Glauber dynamics of a lattice gas on the square–octagon lattice

Every site of the square–octagon lattice (each site has 2 square bonds and 1 linking bond) has a particle (●) or none (○). A configuration's weight has a factor 1/4 per square bond with both ends occupied, 3 per linking bond with both ends occupied and 1/3 per particle. At rate 1 each site is redrawn given the rest. Bound the generator's least nonzero decay rate Δ, for all large periodic systems whose sides are multiples of 6 cells.

All bounds and ranges are rounded outwards (lower limits down, upper ones up). The percentage width comes from the printed bounds.

Dobrushin's bound. A one-site difference between two coupled copies heals at rate 1. It spreads to a neighbour no faster than its influence, the total variation by which it changes that neighbour's law. So Δ ≥ 1 − Σ influence. Throughout, outside neighbours are treated as independent, even if shared or adjacent, which only adds cases. A site's law, as one neighbour (the partner) changes, with one row for each value of its odds:
other neighbours | odds ●:○ without the partner | P(●) if the partner is ●, ○ | influence
square bond:
square ●, linking ● | 1:4 | 1/17, 1/5 | 12/85
square ●, linking ○ | 1:12 | 1/49, 1/13 | 36/637
square ○, linking ● | 1:1 | 1/5, 1/2 | 3/10
square ○, linking ○ | 1:3 | 1/13, 1/4 | 9/52
linking bond:
square ●● | 1:48 | 1/17, 1/49 | 32/833
square ●○ | 1:12 | 1/5, 1/13 | 8/65
square ○○ | 1:3 | 1/2, 1/4 | 1/4
Here 1 − (2·0.3 + 1·1/4) gives Δ ≥ 3/20.

Pairs. Minus the generator is a sum H of projectors hₓ = 1 − (conditional average over site x), which commute unless adjacent, so H² ≥ H + Σ{h,h′} over bonds. Also {h,h′} ≥ −c(h + h′), with c the two sites' maximal correlation given the rest. The largest distinct values:
bond | their odds without each other | joint weights | c²
square | 1:1, 1:1 | [[1,4], [4,4]] | 12²/(5·8·5·8) = 9/100
linking | 1:3, 1:3 | [[1,1], [1,3]] | 2²/(2·4·2·4) = 1/16
So the largest c on each bond equals the largest influence, and this gains nothing on Dobrushin.

The coefficient of h may depend on the other sites, which h leaves alone. An exact check shows {h,h′} + ah + a′h′ ≥ 0 with these a, listed by the site's odds without its partner, for partner ●, ○:
square bond: 1:4 → 0.39, 0.13; 1:12 → 0.19, 0.06; 1:1 → 0.49, 0.23; 1:3 → 0.37, 0.16
linking bond: 1:48 → −0.15, 0.26; 1:12 → 0.01, 0.21; 1:3 → 0.17, 0.32
Over its bonds, a site's a add up to 2·0.39 − 0.15 = 0.63 amid square ●●, linking ●; 0.13 + 0.49 + 0.01 = 0.63 amid square ●○, linking ●; 2·0.19 + 0.26 = 0.64 amid square ●●, linking ○; 0.06 + 0.37 + 0.21 = 0.64 amid square ●○, linking ○; 2·0.23 + 0.17 = 0.63 amid square ○○, linking ●; 2·0.16 + 0.32 = 0.64 amid square ○○, linking ○. The largest possible sum is 0.64, so Δ ≥ 0.36.

Clusters. A semidefinite program shares the products in H² among the bonds and the connected sets of k sites, so that each set's Σb{h,h′} + Σah is ≥ 0 for every boundary. Then Δ ≥ 1 − Σa, summed over the sets that contain a site.
k | shapes | boundary cases | Δ ≥ (each a constant) | Δ ≥ (each a depends on the neighbours) | unknowns in the latter | seconds
2 | 2 | 16 | 0.149 | 0.381 | 14 | 0.01
3 | 2 | 60 | 0.272 | 0.412 | 55 | 0.06
4 | 5 | 157 | 0.376 | 0.442 | 120 | 0.8
5 | 6 | 452 | 0.408 | 0.446 | 254 | 25
Without the positive products of non-neighbours, k = 5 gives 0.396.

Upper bound. Δ ≤ ⟨H²⟩/⟨H⟩ for any test function. Take Σεₓuₓ, with u = 1, 0 on ●, ○ and ε changing sign across square bonds only. With dₓ = hₓuₓ, the ratio is 1 + 2Σ_bonds Re(ε*ε′)⟨dd′⟩/Σ_sites |ε|²⟨d²⟩. Each average lies between its extremes over all boundary conditions of a surrounding patch:
patch | ⟨d²⟩ | ⟨dd′⟩ square | ⟨dd′⟩ linking | Δ ≤
6 sites (0.01 s) | 0.117 to 0.177 | 0.0166 to 0.0295 | −0.0457 to −0.0155 | 0.725
10 sites (0.02 s) | 0.143 to 0.172 | 0.0215 to 0.029 | −0.0372 to −0.0225 | 0.620
14 sites (0.03 s) | 0.146 to 0.164 | 0.0233 to 0.0277 | −0.0348 to −0.0286 | 0.542
20 sites (0.7 s) | 0.15 to 0.16 | 0.0244 to 0.027 | −0.033 to −0.0289 | 0.515
Per cell, the last is 1 + (−8·0.0244 − 4·0.0289)/(4·0.16). So 0.446 ≤ Δ ≤ 0.515, a width of 13% of the upper bound.